Lehmann's bounds on three ³Σu⁺ levels of He₄H₂⁸⁺ (line, R = 1.25 bohr)

Two electrons move in the continuum around fixed nuclei: He(1), H(1), He(2), He(3), H(2) and He(4) lie on a line in that order, with spacing R, where R = 1.25. In atomic units Ĥ = h₁ + h₂ + 1/r₁₂, with h = −∇²/2 − 2/r_He(1) − 1/r_H(1) − 2/r_He(2) − 2/r_He(3) − 1/r_H(2) − 2/r_He(4). Energies omit the nuclear repulsion, 4·2/1.25 + 4/1.25 + 2·2/2.5 + 2·4/2.5 + 1/3.75 + 2·4/3.75 + 2·2/5 + 4/6.25 = 18.24. The point group is D∞h, of whose rotations about the z axis only multiples of 45° are used to sort the states. In the sector ³Σu⁺ (transforming like z), the levels are E₀ ≤ E₁ ≤ …, with each multiplet counted once. Enclose the lowest few together.

Energy bounds are rounded outwards (lower ones and ρ down, upper ones up), and certified gaps are rounded up. Heights above E₀ and their percentages come from the printed bounds.

The states of h below −2.56 are counted by the eigenvalues above 1 of its Birman–Schwinger kernel. Expanding that in 1710 Sturmians, with a bound on the rest, shows that eigenvalue number 17 is at most 0.984, so there are only 16: 4×σg + 4×σu + 2×πu + πg + δg. Gaussian orbitals |i⟩ approximate those, and πu + σu + σg more allow for correlation. Bounds on their residuals prove h ≥ Σ eᵢ|i⟩⟨i| − 2.56(1 − P), where P projects on all 20. These are the main ones used below, with their radius about the centre of charge, their mean inverse distance from each kind of centre (which shows where they sit) and their e:

orbital | √⟨r²⟩ | ⟨1/r_He(1)⟩ | ⟨1/r_H(1)⟩ | ⟨1/r_He(2)⟩ | e
1σg | 0.921 | 0.33 | 0.59 | 1.51 | −6.443
1σu | 1.41 | 0.39 | 0.72 | 1.26 | −5.514
2σg | 2.75 | 0.90 | 0.70 | 0.45 | −4.893
2σu | 2.81 | 0.96 | 0.59 | 0.56 | −4.748
3σg | 2.4 | 0.70 | 0.73 | 0.62 | −3.851
3σu | 2.5 | 0.64 | 0.74 | 0.74 | −3.418
4σu | 2.9 | 0.35 | 0.49 | 0.41 | −2.641

Without repulsion a configuration has its bare energy, the sum of its e. A state with an electron outside P is only known to lie above −6.443 − 2.56 = −9.003, a ceiling on every bound from these orbitals. Bazley's projection restores part of the repulsion: by Cauchy–Schwarz, 1/r₁₂ is at least the operator that is (Q r₁₂ Q)⁻¹ on a set Q of configurations and 0 elsewhere, so that replacement lowers every level.

Alone in Q, a configuration is lifted by 1/⟨r₁₂⟩, which is less than its true ⟨1/r₁₂⟩, while the others stay at their bare energies. The lowest few are:

sector | configuration | bare | ⟨r₁₂⟩ | bare + 1/⟨r₁₂⟩ | ⟨1/r₁₂⟩
³Σu⁺ | 1σg 1σu | −6.443 − 5.514 = −11.957 | 1.830 | −11.41 | 0.639
³Σu⁺ | 1σg 2σu | −6.443 − 4.748 = −11.191 | 2.797 | −10.83 | 0.422
³Σu⁺ | 1σu 2σg | −5.514 − 4.893 = −10.407 | 3.130 | −10.09 | 0.400
³Σu⁺ | 1σg 3σu | −6.443 − 3.418 = −9.861 | 2.402 | −9.44 | 0.531
³Σu⁺ | 2σg 2σu | −4.893 − 4.748 = −9.641 | 5.053 | −9.44 | 0.235
³Σu⁺ | 1σu 3σg | −5.514 − 3.851 = −9.365 | 2.609 | −8.98 | 0.503
³Σu⁺ | 1σg 4σu | −6.443 − 2.641 = −9.084 | 2.888 | −8.74 | 0.402

That projection supplies a ρ ≤ Eₙ. Take the lowest n Ritz functions ψ of K correlated Gaussians, with upper bounds λ and residuals r = (Ĥ − λ)ψ. If their matrix of (Ĥ − x)(Ĥ − ρ) has k negative eigenvalues, then at least k levels lie between x and ρ, so Eₙ₋ₖ > x. That is Lehmann's bound. Even with half its kinetic energy, h is certified to stay above −10.7. So with T the electrons' kinetic energy and any s > 0, Ĥ + c ≥ (T + s)/2 for c = 21.4 + s/2. Dividing the product by Ĥ + c gives a weighted bound, in which (ρ + c)μ takes the place of ‖r‖² when x is near λ, for a certified μ ≥ 2⟨r|(T + s)⁻¹|r⟩. For comparison, "one by one" estimates the gap from applying that to single functions from the top down, each taking as its ρ the better of the result for the level above and Bazley's bound on it.

³Σu⁺ has 5·5 (σg⊗σu) + 3·1 (πu⊗πg) = 28 configurations. With Q made from the lowest orbitals:

orbitals | size of Q | E₀ ≥ | E₁ ≥ | E₂ ≥ | E₃ ≥
2 | 1 | −11.411 | −11.191 | −10.407 | −9.861
3 | 2 | −11.400 | −11.191 | −10.075 | −9.861
4 | 4 | −11.393 | −10.807 | −10.051 | −9.861
7 | 6 | −11.381 | −10.801 | −10.037 | −9.861
11 | 13 | −11.376 | −10.785 | −10.034 | −9.409
16 | 18 | −11.376 | −10.784 | −10.033 | −9.408
18 | 19 | −11.376 | −10.784 | −10.033 | −9.408
20 | 28 | −11.375 | −10.783 | −10.032 | −9.407

Take n = 3, ρ = −9.407, s = 5 and c = 23.9. In brackets is each Ritz value's gap to its weighted lower bound, with both rounded outwards:

K | λ₀ | λ₁ | λ₂ | seconds
6 | −11.180 (9.413) | −10.397 (4.590) | −9.549 (3.245) | 0.4
12 | −11.276 (3.533) | −10.658 (1.972) | −9.855 (2.112) | 0.8
24 | −11.329 (0.386) | −10.733 (0.937) | −9.971 (1.372) | 1.6
48 | −11.347 (0.081) | −10.758 (0.157) | −10.008 (0.475) | 4.4
96 | −11.351 (0.014) | −10.763 (0.025) | −10.017 (0.078) | 17
192 | −11.3519 (0.0015) | −10.7648 (0.0030) | −10.0185 (0.0092) | 67

At K = 192, the certified gaps compare with the estimates from the matrix's diagonal alone:

level | ‖r‖²/(ρ − λ) | unweighted gap | μ(ρ + c)/(ρ − λ) | weighted gap | one by one
E₀ | 0.521/1.9449 ≈ 0.27 | 0.27 | 0.000187·14.493/1.9449 ≈ 0.0014 | 0.0015 | 0.0042
E₁ | 0.717/1.3578 ≈ 0.53 | 0.54 | 0.000274·14.493/1.3578 ≈ 0.0029 | 0.0030 | 0.0052
E₂ | 0.661/0.6115 ≈ 1.1 | 1.1 | 0.000385·14.493/0.6115 ≈ 0.0091 | 0.0092 | 0.0091

level | leading configurations (uncertified) | best enclosure | height above E₀
E₀ | 1σg 1σu 96% | [−11.3534, −11.3519] | —
E₁ | 1σg 2σu 95% | [−10.7678, −10.7648] | [0.5841, 0.5886] (±0.38%)
E₂ | 1σu 2σg 96% | [−10.0277, −10.0185] | [1.3242, 1.3349] (±0.40%)